Conserved strings in an Ising–XXZ model on an open chain of six sites

Each site has a spin ½ with Pauli matrices X, Y, Z, and a string is a product of these. Find the lowest eigenvalue E₀, and the next, of
  (a) H = 3Z₁Z₂ − 2Z₂Z₃ + 3Z₃Z₄ − 2Z₄Z₅ + 3Z₅Z₆ + 2X₅X₆ + 2Y₅Y₆ + 3X₂X₃ + 3Y₂Y₃
  (b) H = −2Z₁Z₂ − 2Z₂Z₃ − 2Z₃Z₄ − 2Z₄Z₅ − 2Z₅Z₆ + X₅X₆ + Y₅Y₆ + X₁X₂ + Y₁Y₂
  (c) H = −4Z₁Z₂ − Z₂Z₃ − Z₃Z₄ − Z₄Z₅ − 4Z₅Z₆ + X₁X₂ + Y₁Y₂ + X₅X₆ + Y₅Y₆

Lower bounds are rounded down. Percentages come from the rounded numbers as printed.

(a) A sum Σ aP of mutually anticommuting strings squares to Σ a², so it is at least −√(Σ a²). Splitting the terms into such groups,
  3Z₁Z₂ + 3X₂X₃ ≥ −√(9 + 9) = −3√2
  3Y₂Y₃ + 3Z₃Z₄ ≥ −√(9 + 9) = −3√2
  −2Z₄Z₅ + 2X₅X₆ ≥ −√(4 + 4) = −2√2
  −2Z₂Z₃ + 3Z₅Z₆ + 2Y₅Y₆ ≥ −7 (term by term)
and E₀ ≥ −7 − 8√2 ≥ −18.3138.

The independent strings q₁ = Z₂Z₃, q₂ = Z₅Z₆ and q₃ = Z₁Z₂Z₃Z₄ commute with each other and with every term, so each can be set to ±1. Since Z₃Z₄ = q₃·Z₁Z₂, Y₅Y₆ = −q₂·X₅X₆, Y₂Y₃ = −q₁·X₂X₃, Z₂Z₃ = q₁, Z₅Z₆ = q₂,
  H = −2q₁ + 3q₂ + (3 + 3q₃)Z₁Z₂ + (3 − 3q₁)X₂X₃ − 2Z₄Z₅ + (2 − 2q₂)X₅X₆.
Here Z₁Z₂ and X₂X₃ anticommute, and Z₄Z₅ and X₅X₆ anticommute, while the two groups commute. In a sector both groups and their product are traceless, so each gives a square root with either sign.

Each row is a sector. Its lowest level is the constant, if any, minus the length of each vector of coefficients.
q₁ q₂ q₃ | constant | coefficients of Z₁Z₂, X₂X₃ | coefficients of Z₄Z₅, X₅X₆ | lowest level
+ + + | 1 | (6, 0) | (−2, 0) | −7
+ + − | 1 | (0, 0) | (−2, 0) | −1
+ − + | −5 | (6, 0) | (−2, 4) | −11 − 2√5 ≈ −15.472
+ − − | −5 | (0, 0) | (−2, 4) | −5 − 2√5 ≈ −9.472
− + + | 5 | (6, 6) | (−2, 0) | 3 − 6√2 ≈ −5.485
− + − | 5 | (0, 6) | (−2, 0) | −3
− − + | −1 | (6, 6) | (−2, 4) | −1 − 6√2 − 2√5 ≈ −13.957
− − − | −1 | (0, 6) | (−2, 4) | −7 − 2√5 ≈ −11.472

Each choice of the q's and of the roots' signs holds two states. So E₀ = −11 − 2√5 ≈ −15.4721, with two states. The next level is −1 − 6√2 − 2√5, and the gap is 10 − 6√2 ≈ 1.5147. The first bound was 18% too low.

(b) Grouping the terms,
  Y₁Y₂ − 2Z₂Z₃ ≥ −√(1 + 4) = −√5
  −2Z₄Z₅ + X₅X₆ ≥ −√(4 + 1) = −√5
  X₁X₂ − 2Z₁Z₂ − 2Z₃Z₄ − 2Z₅Z₆ + Y₅Y₆ ≥ −8 (term by term)
and E₀ ≥ −8 − 2√5 ≥ −12.4722.

The independent strings q₁ = Z₁Z₂, q₂ = Z₃Z₄ and q₃ = Z₅Z₆ commute with each other and with every term, so each can be set to ±1. Since Y₅Y₆ = −q₃·X₅X₆, Y₁Y₂ = −q₁·X₁X₂, Z₁Z₂ = q₁, Z₃Z₄ = q₂, Z₅Z₆ = q₃,
  H = −2q₁ − 2q₂ − 2q₃ − 2Z₂Z₃ + (1 − q₁)X₁X₂ − 2Z₄Z₅ + (1 − q₃)X₅X₆.
Here Z₂Z₃ and X₁X₂ anticommute, and Z₄Z₅ and X₅X₆ anticommute, while the two groups commute. In a sector both groups and their product are traceless, so each gives a square root with either sign.

q₁ q₂ q₃ | constant | coefficients of Z₂Z₃, X₁X₂ | coefficients of Z₄Z₅, X₅X₆ | lowest level
+ + + | −6 | (−2, 0) | (−2, 0) | −10
+ + − | −2 | (−2, 0) | (−2, 2) | −4 − 2√2 ≈ −6.828
+ − + | −2 | (−2, 0) | (−2, 0) | −6
+ − − | 2 | (−2, 0) | (−2, 2) | −2√2 ≈ −2.828
− + + | −2 | (−2, 2) | (−2, 0) | −4 − 2√2 ≈ −6.828
− + − | 2 | (−2, 2) | (−2, 2) | 2 − 4√2 ≈ −3.657
− − + | 2 | (−2, 2) | (−2, 0) | −2√2 ≈ −2.828
− − − | 6 | (−2, 2) | (−2, 2) | 6 − 4√2 ≈ 0.343

Each choice of the q's and of the roots' signs holds two states. So E₀ = −10, with two states. The next level is −4 − 2√2, and the gap is 6 − 2√2 ≈ 3.1716. The first bound was 25% too low.

(c) Grouping the terms,
  Y₁Y₂ − Z₂Z₃ ≥ −√(1 + 1) = −√2
  −Z₄Z₅ + X₅X₆ ≥ −√(1 + 1) = −√2
  X₁X₂ − 4Z₁Z₂ − Z₃Z₄ − 4Z₅Z₆ + Y₅Y₆ ≥ −11 (term by term)
and E₀ ≥ −11 − 2√2 ≥ −13.8285.

Since Y₁Y₂ = −q₁·X₁X₂, Y₅Y₆ = −q₃·X₅X₆, Z₁Z₂ = q₁, Z₃Z₄ = q₂, Z₅Z₆ = q₃,
  H = −4q₁ − q₂ − 4q₃ − Z₂Z₃ + (1 − q₁)X₁X₂ − Z₄Z₅ + (1 − q₃)X₅X₆.

q₁ q₂ q₃ | constant | coefficients of Z₂Z₃, X₁X₂ | coefficients of Z₄Z₅, X₅X₆ | lowest level
+ + + | −9 | (−1, 0) | (−1, 0) | −11
+ + − | −1 | (−1, 0) | (−1, 2) | −2 − √5 ≈ −4.236
+ − + | −7 | (−1, 0) | (−1, 0) | −9
+ − − | 1 | (−1, 0) | (−1, 2) | −√5 ≈ −2.236
− + + | −1 | (−1, 2) | (−1, 0) | −2 − √5 ≈ −4.236
− + − | 7 | (−1, 2) | (−1, 2) | 7 − 2√5 ≈ 2.528
− − + | 1 | (−1, 2) | (−1, 0) | −√5 ≈ −2.236
− − − | 9 | (−1, 2) | (−1, 2) | 9 − 2√5 ≈ 4.528

Each choice of the q's and of the roots' signs holds two states. So E₀ = −11, with two states. The next level is −9, and the gap is 2. The first bound was 26% too low.